Foreseeing from small pieces where a 2-RDM bound needs help: 6 electrons in 7 orbitals of Cr(CO)₄

Cr(CO)₄, tetrahedral at the metal. Bond lengths in Å: Cr–C2, Cr–C4, Cr–C6, Cr–C8 1.89; C2–O3, C4–O5 1.15. We keep 6 electrons in 7 localized RHF/6-31G orbitals, and freeze the other 74. Filled in the mean field: 1 = π(C2–O3), 2 = π(C4–O5), 3 = dxy(Cr) + p(C2) − p(C4) + p(C6) + p(C8). Empty: 4 = π*(Cr–C2–O3), 5 = π*(Cr–C4–O5), 6 = dyz(Cr), 7 = s(Cr).

H = Σ h_pq E_pq + ½ Σ (pq|rs)(E_pq E_rs − δ_qr E_ps), where E_pq = a_p†a_q + b_p†b_q, and a and b annihilate up and down electrons. Our bounds are for this finite model, defined by these rounded integrals, with h_pq = h_qp, (pq|rs) = (qp|rs) = (rs|pq) and all others zero. Repulsion integrals under 10 were replaced by their mean field. All energies are in millihartree.
h11 = −1894, h22 = −1894, h33 = −1419, h44 = −1422, h55 = −1422, h66 = −1306, h77 = −902, h12 = −21, h13 = −93, h14 = −41, h15 = 16, h23 = 93, h24 = 16, h25 = −41, h34 = 52, h35 = −52, h37 = 50, h45 = −54, h46 = 25, h47 = −2, h56 = 25, h57 = 2
(11|11) = 646, (11|22) = 120, (11|33) = 194, (11|44) = 449, (11|55) = 151, (11|66) = 194, (11|77) = 181, (22|22) = 646, (22|33) = 194, (22|44) = 151, (22|55) = 449, (22|66) = 194, (22|77) = 181, (33|33) = 319, (33|44) = 279, (33|55) = 279, (33|66) = 411, (33|77) = 257, (44|44) = 484, (44|55) = 214, (44|66) = 335, (44|77) = 236, (55|55) = 484, (55|66) = 335, (55|77) = 236, (66|66) = 757, (66|77) = 289, (77|77) = 236
(13|13) = 11, (14|14) = 115, (23|23) = 11, (25|25) = 115, (34|34) = 48, (35|35) = 48, (36|36) = 13, (37|37) = 16, (45|45) = 23
(11|13) = 34, (11|14) = 132, (11|15) = 25, (11|23) = 10, (11|24) = −21, (11|25) = −15, (11|34) = −60, (11|35) = −17, (11|37) = −12, (11|45) = 25, (22|13) = −10, (22|14) = −15, (22|15) = −21, (22|23) = −34, (22|24) = 25, (22|25) = 132, (22|34) = 17, (22|35) = 60, (22|37) = −12, (22|45) = 25, (33|14) = −41, (33|25) = −41, (33|34) = 33, (33|35) = −33, (33|45) = −34, (44|13) = 36, (44|14) = −18, (44|15) = 10, (44|23) = 17, (44|24) = −17, (44|25) = −28, (44|34) = −53, (44|35) = −40, (44|37) = −15, (55|13) = −17, (55|14) = −28, (55|15) = −17, (55|23) = −36, (55|24) = 10, (55|25) = −18, (55|34) = 40, (55|35) = 53, (55|37) = −15, (66|13) = −23, (66|14) = −54, (66|15) = 14, (66|23) = 23, (66|24) = 14, (66|25) = −54, (66|34) = 89, (66|35) = −89, (66|45) = −87, (77|14) = −29, (77|25) = −29, (77|34) = 10, (77|35) = −10, (77|45) = −12
(13|34) = −21, (14|15) = 13, (15|35) = −10, (23|35) = −21, (24|25) = 13, (24|34) = 10, (34|35) = −12, (34|45) = −24, (35|45) = 24

We want to raise a lower bound on the energy E of the lowest singlet. In a large molecule, trying every condition would be too slow. Can small pieces of it, as in the method of increments, tell us which to add? The variational 2-RDM (two-electron reduced density matrix) lower bound, or bootstrap, is a semidefinite program. Its unknowns are the one- and two-body moments (expectation values), and it minimizes ⟨H⟩ under conditions that the true state meets. The moments that it finds, the minimizer, need not be those of any state. They can be taken real, and averaged over spin rotations. We start with the sum rules ⟨N⟩ = 6, ⟨E_pq N⟩ = 6⟨E_pq⟩ and ⟨S²⟩ = 0, and with ⟨O†O⟩ ≥ 0 for every O that removes two electrons (the P condition), adds two (Q) or moves one (G). At each step we try several further conditions, and keep the cheapest that gains at least two thirds as much as the best.

For orbital 1, say, α1 = a1†a1, β1 = b1†b1, α1′ = 1 − α1, n1 = E11, m1 = 2 − n1, and z1, s1 and d1 project on zero, single and double occupation. A configuration lists the number of electrons in each orbital. The upper bound comes from a trial state, here the lowest singlet eigenvector, at −6847.411. Its main configurations, with their weights rounded down, are 2220000 96.4%, 0222000 1.0%, 2020200 1.0%, 2202000 0.33%, 2200200 0.33%, 1221000 0.11%. Numbers are computed in floating point unless they are called proved. Proved bounds are rounded outwards. Unproved energies and gains can be off by 1 in their last digit, as we round them so that they add up. Working uses the printed numbers, an expectation value given without working uses the unrounded moments, and a 0 may be a small number rounded.

We group each empty orbital with the filled one with which it has the largest exchange integral (pq|pq), which gives {1,4}, {2,5} and {3,6,7}. A piece is a few of these groups, with the other orbitals frozen at their mean-field occupations. P, Q and G are exact for two electrons or two holes, so the error starts with pairs of groups. We compare them with the lowest singlet of each such piece that has two to four empty orbitals.
piece | filled orbitals | gap
{1,2,4,5} | π(C2–O3) and π(C4–O5) | 0.100
{1,3,4,6,7} | π(C2–O3) and orbital 3 | 0.129
{2,3,5,6,7} | π(C4–O5) and orbital 3 | 0.129
If these errors simply added, the whole bound's would be 0.358.

Step 1. P, Q and G give −6850.603, which leaves a gap of 3.192. We show a few of the moments, rounded, in units of 10⁻⁴. We mostly pick ones that differ a lot from the trial state's, or that a test below depends on.
moment | meaning | trial state | minimizer
d4 | π*(Cr–C2–O3) doubly occupied | 149 | 179
z3 | orbital 3 empty | 88 | 124
m1m3 | holes in π(C2–O3) times holes in orbital 3 | 9 | 186
n4n5 | electrons in π*(Cr–C2–O3) times electrons in π*(Cr–C4–O5) | 32 | 344
n6n7 | electrons in dyz(Cr) times electrons in s(Cr) | 0 | 10
E41² | a pair from π(C2–O3) to π*(Cr–C2–O3) | −2060 | −2192
E76² | a pair from dyz(Cr) to s(Cr) | 7 | 13
Against the trial state, the minimizer changes the terms of H that move no electrons by +7.27. Among the others, it saves most on moving a pair from π(C2–O3) to π*(Cr–C2–O3) (−1.52), then a pair from π(C4–O5) to π*(Cr–C4–O5) (−1.52), then an electron from orbital 3 to π*(Cr–C2–O3) (−1.35).
With K = n4 + n5 + n6 + n7 electrons excited, ⟨K(K − 1)⟩/⟨K⟩ would be 1 for double excitations alone. It is 0.99 in the trial state and 1.83 in the minimizer, whose excitations come in larger bunches.

To find the numbered tests, we scan thousands of simple inequalities at the minimizer, and pick a few that it breaks, favouring short ones with a large estimated gain.

Erdahl's T2 condition is ⟨O†O + OO†⟩ ≥ 0 for any sum O of products of a creator followed by two annihilators. The three-body terms cancel.
(1) This tests the amplitude for moving an electron from orbital 3 to π*(Cr–C2–O3) with the T2 operators u = b3†a3a5, v = b4†a3a4 and w = b4†a3a5, writing (u,v) for ⟨u†v + vu†⟩.
(u,u) = ⟨α3β3′α5 + α3′β3α5′⟩ = ⟨α3′ − α3′β3′ − α3′α5 + β3′α5⟩ = 129 − 124 − 99 + 98 = 4
(v,v) = ⟨α3α4β4′ + α3′α4′β4⟩ = ⟨α4 − α3′α4 + α3′β4 − α4β4⟩ = 198 − 99 + 98 − 179 = 18
(w,w) = ⟨α3β4′α5 + α3′β4α5′⟩ = ⟨α5 + α3′β4 − α3′α5 − β4α5⟩ = 198 + 98 − 99 − 88 = 109
(u,v) = ⟨−a5†b4†b3a4⟩ = −8
(u,w) = ⟨b4†b3α3′ − b4†b3α5⟩ = 7 − (−21) = 28
(v,w) = ⟨a5†a4 − a5†a4α3′ − a5†a4β4⟩ = 19 − (−22) − 5 = 36
For O = 3u + 2v − w, (O,O) = 9(4) + 4(18) + 109 + 12(−8) − 6(28) − 4(36) = −191, which is impossible. The trial state gives 126.

(2) An orbital that is empty or doubly occupied acts as a spin ½ (Anderson's pseudospin), which adding a pair flips. W = ¼[(n6 − 1)(n7 − 1) + (E67² + E76²)] is a product of the pseudospins of dyz(Cr) and s(Cr). It is ¼ or −¾ if neither is singly occupied, and otherwise 0. So W ≤ ¼(1 − s6).
⟨¼(1 − s6) − W⟩ = ⟨¼ n7 + ½ d6 − ¼ n6n7 − ½ E76²⟩ = ¼(15) + ½(6) − ¼(10) − ½(13) = −2.25, which is impossible. The trial state gives 0.1.

T1 is like T2, but for products of three annihilators. Braces limit O to some orbitals. Doublet or quartet limits O to that spin. We can ask that a few orbitals have a positive reduced density matrix, with only the electron numbers and spins that the other orbitals can complete. Its higher moments are new unknowns, shared with any other condition on those orbitals.
A condition's cost is its number of Lagrange multipliers: one for an equation or inequality, and r(r + 1)/2 for each spin block with r rows, which makes 3724 for P, Q and G. Its gain is the rise in the bound when we add it and solve again. Its gain in its piece is defined in the same way, for the piece made of its own orbitals, with the conditions kept so far that lie there.
condition | cost | gain in its piece | gain
T1 on {1,2,4,5} | 220 | 0.071 | 0.026
T1 on {1,3,4,6,7} | 875 | 0.126 | 0.396
T1 on {2,3,5,6,7} | 875 | 0.126 | 0.396
density matrix of {1,2,4,5} | 902 | 0.100 | 1.619
quartet T2 on {1,3,4,6,7} | 1275 | 0.127 | 0.289
quartet T2 on {2,3,5,6,7} | 1275 | 0.127 | 0.289
We keep the density matrix of {1,2,4,5}, and the gap falls to 1.573.

Step 2. The unit is now 10⁻⁵.
moment | meaning | trial state | minimizer
m1m3 | holes in π(C2–O3) times holes in orbital 3 | 94 | 954
m1n7 | holes in π(C2–O3) times electrons in s(Cr) | 2 | 368
m2m3 | holes in π(C4–O5) times holes in orbital 3 | 94 | 954
m2n7 | holes in π(C4–O5) times electrons in s(Cr) | 2 | 368
E43 | an electron from orbital 3 to π*(Cr–C2–O3) | −1148 | −1145
⟨K(K − 1)⟩/⟨K⟩ is 1.41, against 0.99 in the trial state.

The negative eigenvalues of the whole T1 matrix, over spin orbitals, add up to −6441 in those units, with most weight on products of the orbitals 345 (12%), 127 (9%), 134 (8%) and 235 (8%). Those of T2 add up to −27415, led by 3†14 (4%), 3†25 (4%), 1†35 (3%) and 2†34 (3%).

(3) X = α1′ + α2′ − β7 takes integer values, so X(X − 1) ≥ 0.
⟨½X(X − 1)⟩ = ⟨β7 + α1′α2′ − α1′β7 − α2′β7⟩ = 97 + 18 − 92 − 92 = −69, which is impossible. The trial state gives 44.

T2′ extends T2 by letting each of its two squares add its own single annihilators, on any of the same orbitals, to O.
condition | cost | gain in its piece | gain
T1 on {1,3,4,6,7} | 875 | 0.126 | 0.321
T1 on {2,3,5,6,7} | 875 | 0.126 | 0.321
quartet T2 on {1,3,4,6,7} | 1275 | 0.127 | 0.131
quartet T2 on {2,3,5,6,7} | 1275 | 0.127 | 0.131
T2′ on {1,2,4,5} | 2928 | 0.000 | 0.000
We keep T1 on {1,3,4,6,7}, and the gap falls to 1.252.

Step 3. The unit is now 10⁻⁴.
moment | meaning | trial state | minimizer
m1m3 | holes in π(C2–O3) times holes in orbital 3 | 9 | 44
m2m3 | holes in π(C4–O5) times holes in orbital 3 | 9 | 74
m3n5 | holes in orbital 3 times electrons in π*(Cr–C4–O5) | 177 | 242
E53 | an electron from orbital 3 to π*(Cr–C4–O5) | 115 | 99
E41² | a pair from π(C2–O3) to π*(Cr–C2–O3) | −2060 | −2108
⟨K(K − 1)⟩/⟨K⟩ is 1.24, against 0.99 in the trial state.

condition | cost | gain in its piece | gain
T1 on {1,2,4,5} | 220 | 0.000 | 0.000
T1 on {2,3,5,6,7} | 875 | 0.126 | 0.314
quartet T2 on {1,3,4,6,7} | 1275 | 0.002 | 0.014
quartet T2 on {2,3,5,6,7} | 1275 | 0.127 | 0.108
T2′ on {1,2,4,5} | 2928 | 0.000 | 0.000
The last addition has cut the gain of quartet T2 on {1,3,4,6,7} from 0.131 to 0.014. We keep T1 on {2,3,5,6,7}, and the gap falls to 0.938.

In one more step we solve with 5 conditions, but the one that we would keep narrows the gap by only 2%. We stop without it.

At none of the three steps did a condition with the largest gain in its piece also gain most in the whole. These three additions cost 2652. Leaving out each addition in turn would lose 1.464, 0.314 and 0.314. For comparison, P, Q and G would leave 0.443 with all of T1 at a cost of 6958, or 0.036 with all of T2′ at a cost of 74781.

For the conditions that we kept, the Lagrange multipliers write H as a constant plus terms with nonnegative expectation values (a sum-of-squares certificate, too long to print). Rounding them and the trial state, checking in exact arithmetic and rounding the result outwards proves −6848.350 ≤ E ≤ −6847.410.
Evaluating the certificate in the trial state shows where the remaining gap is, rounded so as to add up: 0.267 in P, 0.119 in Q, 0.234 in G, 0.081 in the density matrix of {1,2,4,5}, 0.118 in T1 on {1,3,4,6,7} and 0.119 in T1 on {2,3,5,6,7}.